Delsarte–Yudin bounds for 5 particles on a circle with the double-Gaussian potential exp(−r²) − 0.5 exp(−3r²)

N = 5 classical particles lie on the unit circle in ℝ², and r is the chord between two. The energy E sums exp(−r²) − 0.5 exp(−3r²) over all 10 pairs, and E₀ is its minimum. Particles may coincide.

Bounds are rounded outwards (lower ones down, upper ones up). Gaps and the slack on the trial come from the printed bounds, and shares of the slack are rounded so that they add up.

Write exp(−r²) − 0.5 exp(−3r²) as f(t), with t = x·y = 1 − r²/2. For a pair at the angle θ put P_k(t) = cos kθ. By the addition theorem, each structure factor S_k = 1 + (2/5) Σ_pairs P_k(t) is a sum of squares. For h = Σ c_k P_k,
E = 12.5 c₀ − 2.5 h(1) + Σ_pairs (f − h) + 2.5 Σ_(k≥1) c_k S_k,
so E₀ ≥ 12.5 c₀ − 2.5 h(1) if h ≤ f and c₁, c₂, … ≥ 0. Numerically f = 0.225 + 0.278 P₁ + 0.0705 P₂ − 0.0172 P₃ − 0.0275 P₄ − 0.0171 P₅ − 0.00789 P₆ + … The negative P₃ term rules out h = f.

Linear programs find h, and interval arithmetic proves h ≤ f. The dual optimum (uncertified) gives a particle w partners at each contact point t, and its first negative S_k shows the least degree worth trying next.
degree | t (w) with w ≥ 0.01 | f(t) | lower bound | next S_k ≤ −0.002 (k ≤ 30) | seconds
1 | −0.25 (4) | 0.082 | 0.818 | S₂ = −2.5 | 0.07
2 | −1 (1.1), −0.112 (2.5), 1 (0.38) | 0.018, 0.108, 0.5 | 1.200 | S₅ = −1.1 | 0.03
5 | −0.976 (1.2), −0.064 (2.5), 1 (0.34) | 0.019, 0.118, 0.5 | 1.205 | S₆ = −0.62 | 0.09
6 | −1 (1.1), −0.721 (0.17), −0.026 (2.4), 1 (0.3) | 0.018, 0.032, 0.127, 0.5 | 1.207 | S₉ = −0.51 | 0.09
9 | −0.998 (1.2), −0.625 (0.08), −0.013 (2.4), 1 (0.28) | 0.018, 0.039, 0.131, 0.5 | 1.207 | S₁₀ = −0.26 | 0.1
12 | −1 (1.3), 0 (2.5), 1 (0.25) | 0.018, 0.134, 0.5 | 1.207 | – | 0.1

The best of 300 descents puts the particles on 4 sites, to within r = 0.02: 1 site holding 2 and 3 sites holding 1. Pairs of sites lie at t = −1 (×1), −0.939 (×1), −0.174 (×2), 0.174 (×2). Its S_k start 0.085, 0.25, 0.80, 4.1, 0.058, 0.81. Its verified energy gives 1.207 ≤ E₀ ≤ 1.315. Random positions average 2.252, so the correlation energy (the amount that the upper bound saves) is 0.937. Relative to the correlation energy, the gap is 53% at degree 1, 12% at 2, 12% at 5, 12% at 6, 12% at 9 and 12% at 12.

A short certificate is exactly
h = 0.1959 + 0.241 P₁ + 0.063 P₂,
with h ≤ f proved on 8 subintervals. It has h(1) = 0.4999 against f(1) = 0.5, so E₀ ≥ 1.199. Its slack on the trial is 0.116. From unrounded values, the S_k supply 78.9% of that, including S₁ (44.5%) and S₂ (34.4%). The table shares out the rest, assigning the trial's pairs to the nearest local minimum of f − h.
t | P₁, P₂ | f | h | pairs | share of slack
−1 | −1, 1 | 0.0183 | 0.0179 | 3 | 3.3%
−0.111 | −0.111, −0.975 | 0.1078 | 0.1077 | 6 | 17.7%
1 | 1, 1 | 0.5000 | 0.4999 | 1 | 0.1%

The same h gives E₀ ≥ 0.09795N² − 0.24995N for every N.
N | lower | trial's sites × occupancy | upper
3 | 0.1317 | 3×1 | 0.1492
4 | 0.56740 | 4×1 | 0.57301
5 | 1.199 | 1×2 + 3×1 | 1.315
6 | 2.0265 | 3×2 | 2.0968
7 | 3.0499 | 3×2 + 1×1 | 3.1327

Must particles come close? If all pairs have r ≥ r₀, h ≤ f is only needed there, and degree 30 gives E ≥ 1.278 for r₀ = 0.4, E ≥ 1.301 for r₀ = 0.5 and E ≥ 1.321 for r₀ = 0.6. The last exceeds the upper bound, so every ground state has a pair with r < 0.6.